Lowest level of a nonomino with free and repulsive walls

· A B ·
C D E ·
F G H I

In the union of these 9 unit squares, a particle has the energy ∫|∇ψ|² + ∮αψ², so that ∂ψ/∂n + αψ = 0 on the boundary. Here α = 5 along the left of CF, the bottom of FGHI and the top of I; and α = 0 (free, or Neumann) on every other wall. Bound the lowest eigenvalue λ, in the continuum. Which shared edges matter most to the lower bound?

Bounds are rounded outwards (lower ones down, upper ones up). Gaps and losses come from the printed bounds.

A constant ψ gives λ ≤ (5×7)/9 = 35/9. Along a straight run of squares, the energy per unit probability is at least the lowest level of an interval with the same length and end coefficients.

direction | runs | length | α at the ends | level ≥
along x | AB | 2 | 0, 0 | 0
along x | CDE | 3 | 0, 5 | 0.241
along x | FGHI | 4 | 0, 5 | 0.139
along y | ADG, BEH | 3 | 0, 5 | 0.241
along y | CF | 2 | 0, 5 | 0.510
along y | I | 1 | 5, 5 | 5.218

No square's two runs are cheaper than A's, so slicing gives λ ≥ 0.241.

From above, try a piecewise bilinear ψ with these corner values:

 · 18 18 19  ·
 2 12 15 16  ·
 1  6  8  4 −1
 0  1  1  1  0

Summed over A to I, ∫|∇ψ|² = (144 + 60 + 436 + 292 + 580 + 124 + 226 + 190 + 76)/6 = 1064/3 and ∫ψ² = (9000 + 10434 + 1204 + 3928 + 4444 + 202 + 688 + 532 + 70)/36 = 15251/18. The integral of ψ² is 29/3 where α = 5. So λ ≤ 7254/15251 ≤ 0.4757.

Hersch's method gives each shared edge its own number p, and adds p∫ψ² over that edge to the energy on one side and −p∫ψ² on the other, which changes nothing in total. Each square then separates into intervals with these Robin coefficients at their ends (α at walls), and λ is at least the lowest square's level. The table gives each interval's two coefficients and its ground state, with rounded constants and coordinates measured within the square, and adds up the exact levels, each rounded down.

square | x ends: ground state | y ends: ground state | level ≥
A | (0, −0.08): cosh(0.287x) | (0.57, 0): cos(0.690(1−y)) | −0.083 + 0.476 = 0.393
B | (0.08, 0): cos(0.279(1−x)) | (0.35, 0): cos(0.559(1−y)) | 0.077 + 0.312 = 0.389
C | (5, −0.93): sinh(0.498x + 0.10) | (0.83, 0): cos(0.802(1−y)) | −0.249 + 0.643 = 0.394
D | (0.93, −0.07): cos(0.782x − 0.87) | (0.8, −0.57): sinh(0.458y + 0.65) | 0.611 − 0.211 = 0.400
E | (0.07, 0): cos(0.262(1−x)) | (1.21, −0.35): sin(0.581y + 0.45) | 0.068 + 0.337 = 0.405
F | (5, −0.67): sin(0.628x + 0.12) | (5, −0.83): sin(0.0915y + 0.018) | 0.394 + 0.008 = 0.402
G | (0.67, −0.17): cos(0.574x − 0.86) | (5, −0.8): sin(0.288y + 0.058) | 0.329 + 0.083 = 0.412
H | (0.17, 2.14): sin(1.20(1−x) + 0.51) | (5, −1.21): sinh(1.02y + 0.21) | 1.440 − 1.035 = 0.405
I | (−2.14, 0): cosh(2.19(1−x)) | (5, 5): sin(2.28y + 0.43) | −4.814 + 5.218 = 0.404

Hence λ ≥ 0.389, set by B. Subdividing tightens this. Each row below uses the optimal p on its grid for the lower bound, and Rayleigh–Ritz with piecewise biquadratic functions for the upper one. Graded parts grow as 1:3:5:… from both ends.

parts per side | numbers p | functions | lower | upper | gap/upper | time
1 | 11 | 51 | 0.396 | 0.429 | 7.7% | 5 ms
2 equal | 58 | 173 | 0.405 | 0.423 | 4.3% | 10 ms
4 graded | 260 | 633 | 0.4142 | 0.4189 | 1.1% | 20 ms
8 graded | 1096 | 2417 | 0.4170 | 0.4183 | 0.31% | 70 ms
16 graded | 4496 | 9441 | 0.41781 | 0.41814 | 0.079% | 0.4 s

The undivided squares give 0.3966 with optimal p. Here one edge at a time is held at p = 0, a plain Neumann cut, and the others are re-optimized.

edge | size of its best p | λ ≥ | loss
E–H | 1.22 | 0.2574 | 0.1392
A–D | 0.57 | 0.2615 | 0.1351
C–D | 0.93 | 0.3109 | 0.0857
B–E | 0.36 | 0.3137 | 0.0829
D–G | 0.80 | 0.3524 | 0.0442
H–I | 2.14 | 0.3579 | 0.0387
C–F | 0.83 | 0.3848 | 0.0118
A–B | 0.08 | 0.3894 | 0.0072
F–G | 0.67 | 0.3896 | 0.0070
D–E | 0.07 | 0.3955 | 0.0011
G–H | 0.17 | 0.3955 | 0.0011

The largest p, 2.14 at H–I, isn't the most needed: its two squares hold 2.3% of the best trial state, and those of E–H hold 18%.